Weighted clusters for the spin-1/2 XXZ model on the simple cubic lattice, Δ = 0.5

Spins 1/2 sit on the infinite simple cubic lattice. Its 3D cell has one site (A), and A(1,0,0) is A shifted by (1,0,0) cells. Each cell's three bonds are equivalent, with J = 1: A–A(1,0,0), A–A(0,1,0), A–A(0,0,1).
H = Σ J (SˣᵢSˣⱼ + SʸᵢSʸⱼ + Δ SᶻᵢSᶻⱼ) counts each bond once, with Δ = 0.5 and ħ = 1. Bound the ground-state energy per site, e.

Bounds are rounded outwards (lower ones down, upper ones up). Gaps and percentages come from the printed numbers.

Let t be the mean of ⟨SˣSˣ + SʸSʸ⟩ over the bonds and z that of ⟨SᶻSᶻ⟩ over the bonds. Then e = 3t + 1.5 z. One bond splits by its total Sᶻ, with levels −0.625, 0.375, 0.125. Term by term, e ≥ −3 × 0.625 = −1.8750.

Any state bounds e from above. These repeat a unit along the given cell vectors, perhaps with commuting or disjoint gates on top, so that interval arithmetic can evaluate them on the infinite lattice.
optimized unit | repeated by | e ≤
two unentangled spins | (1,1,0) (1,0,1) (0,1,1) | −0.75 + 10⁻⁶
two spins with 6 commuting gates exp(−iθSᶻSᶻ), one a bond, in local axes | (1,1,0) (1,0,1) (0,1,1) | −0.8292
one 16-site cluster | (2,−2,0) (1,1,2) (1,1,−2) | −0.7998
one 16-site cluster joined by four 4-site gates | (2,−2,0) (1,1,2) (1,1,−2) | −0.8205

For Anderson's cluster bound, spread one cell's total couplings, 3 for t and 1.5 for z, over the matching terms in a cluster, to make an operator W. Averaged over its symmetry copies, ⟨W⟩ = e in the ground state, so e ≥ λ for its lowest eigenvalue λ. The weights can be tuned, and other terms added with weights that cancel over equivalent places, since neither changes that average. These are six of 35 clusters tried with tuned weights, each the best trade-off of bound and simplicity in its size range, except III, picked as a weaker contrast:
I, A with four of its six neighbours: A, A(0,1,0), A(0,−1,0), A(0,0,1), A(0,0,−1)
II, A with its six neighbours: A, A(1,0,0), A(−1,0,0), A(0,1,0), A(0,−1,0), A(0,0,1), A(0,0,−1)
III, a hexagon with two of its 20 neighbours: A, A(1,0,0), A(1,1,0), A(1,1,1), A(0,1,1), A(0,0,1), A(0,1,0), A(1,0,1)
IV, A with its six neighbours and two further sites: A, A(−1,0,0), A(1,0,0), A(−2,0,0), A(2,0,0), A(0,1,0), A(0,−1,0), A(0,0,1), A(0,0,−1)
V, a bond with its ten neighbours: A, A(1,0,0), A(−1,0,0), A(2,0,0), A(0,1,0), A(0,−1,0), A(0,0,1), A(0,0,−1), A(1,1,0), A(1,−1,0), A(1,0,1), A(1,0,−1)
VI, a bond with its ten neighbours and two further sites: A, A(1,0,0), A(−1,0,0), A(2,0,0), A(−2,0,0), A(3,0,0), A(0,1,0), A(0,−1,0), A(0,0,1), A(0,0,−1), A(1,1,0), A(1,−1,0), A(1,0,1), A(1,0,−1)

The table has certified lower bounds on e, with the number of free weights in brackets. The gap is from a row's best bound to the best trial state's energy, relative to that energy's magnitude, 0.8292.
cluster | sites | bonds | equal weights | tuned weights | added pair terms | added four-site terms | gap | seconds
I | 5 | 4 | −1.0171 | none free | none free | none free | 23% | <0.1
II | 7 | 6 | −0.9308 | none free | none free | none free | 12% | 0.2
III | 8 | 12 | −1.0330 | none free | none free | none free | 25% | 0.3
IV | 9 | 8 | −1.0461 | −0.9246 (4) | −0.9102 (10) | −0.9100 (42) | 9.7% | 2
V | 12 | 15 | −0.9925 | −0.8916 (6) | −0.8909 (14) | not run | 7.4% | 3
VI | 14 | 17 | −1.0434 | −0.8889 (8) | −0.8817 (22) | not run | 6.3% | 11
On VI, tuned weights close 72% of the gap from −1.0434 and added pair terms 3.4%. The 7 sites of II beat the 8 of III by 0.1022.

Number the sites of V from 1 to 12. Each row's terms share its weight evenly.
for | terms | equal weight | mean in a ground state of that W | tuned weight
t | 1–2 | 0.2 | −0.235 | 1.1
t | 1–3, 2–4 | 0.4 | −0.315 | 0.3
t | 1–5, 1–6, 1–7, 1–8, 2–9, 2–10, 2–11, 2–12 | 1.6 | −0.226 | 1.9
t | 5–9, 6–10, 7–11, 8–12 | 0.8 | −0.409 | −0.3
z | 1–2 | 0.1 | −0.044 | −0.6
z | 1–3, 2–4 | 0.2 | −0.088 | 0.5
z | 1–5, 1–6, 1–7, 1–8, 2–9, 2–10, 2–11, 2–12 | 0.8 | −0.051 | 1.2
z | 5–9, 6–10, 7–11, 8–12 | 0.4 | −0.169 | 0.4
Equal weights let t be −0.409 on 5–9 but −0.226 on the equivalent 1–5. Tuning gives these two terms the weights −0.075 and 0.24, and both means become −0.273 in a mixture of the tuned W's lowest states. For total Sᶻ = 0, 1, 2, 3, 4, W's lowest levels are −0.8919, −0.8848, −0.8625, −0.8203, −0.7483, and no other sector goes below the least of them. With these rounded weights, interval Cholesky factorization proves W ≥ −0.8919, so e ≥ −0.8919. The table's −0.8916 comes from a separate certificate, with the weights tuned to seven decimals.

That optimum still tells apart operators that the lattice makes equivalent. Added terms equalize the set below, the best of up to four tried, using two of the eight further free weights.
added terms | mean beforehand | weight
SˣSˣ + SʸSʸ on 1–9, 1–10, 1–11, 1–12, 2–5, 2–6, 2–7, 2–8 | 0.240 | −0.31
SˣSˣ + SʸSʸ on 3–5, 3–6, 3–7, 3–8, 4–9, 4–10, 4–11, 4–12 | 0.243 | 0.3
SˣSˣ + SʸSʸ on 5–7, 5–8, 6–7, 6–8, 9–11, 9–12, 10–11, 10–12 | 0.243 | 0.01
The eight earlier weights are now 0.72, 0.66, 1.94, −0.32, −0.04, 0.04, 1.08, 0.42. With this rounding, W ≥ −0.8911, so e ≥ −0.8911, a gain of 0.0008. The table's −0.8909 comes from a separate certificate, with all 14 free weights tuned to seven decimals.

The best lower bound is the table's entry for VI with added pair terms, whose certificate isn't printed. So −0.8817 ≤ e ≤ −0.8292, which is 0.0792 to 0.1317 below the unentangled state's −0.75. Quantum Monte Carlo on 1000 sites at temperature 1/40 gives an uncertified −0.8377 ± 0.0002, 84% of the way from the lower bound to the upper.
uncertified mean | optimum of cluster VI | best trial state | difference × coefficient in e
t | −0.2711 | −0.2598 | 0.0339
z | −0.0455 | −0.0331 | 0.0186
The last column adds up to 0.0525, which is cluster VI's gap.

Retuning cluster V, without added terms, at other values of Δ gives these bounds, beside its uncertified means:
Δ | e ≥ | t | z
−0.1 | −0.8217 | −0.28 | −0.03
0.1 | −0.8419 | −0.28 | −0.04
0.3 | −0.8647 | −0.28 | −0.04
0.7 | −0.9248 | −0.26 | −0.06
0.9 | −0.9700 | −0.24 | −0.09
1.3 | −1.1330 | −0.14 | −0.18
Used as a trial state at another Δ, the original ground state has energy e + (3z)(Δ − 0.5), which can't be below that row's bound. Since e ≤ −0.8292, Δ = 0.9 gives z ≥ (−0.9700 + 0.8292)/1.2 ≥ −0.118 and Δ = −0.1 gives z ≤ (−0.8217 + 0.8292)/(−1.8) ≤ −0.004.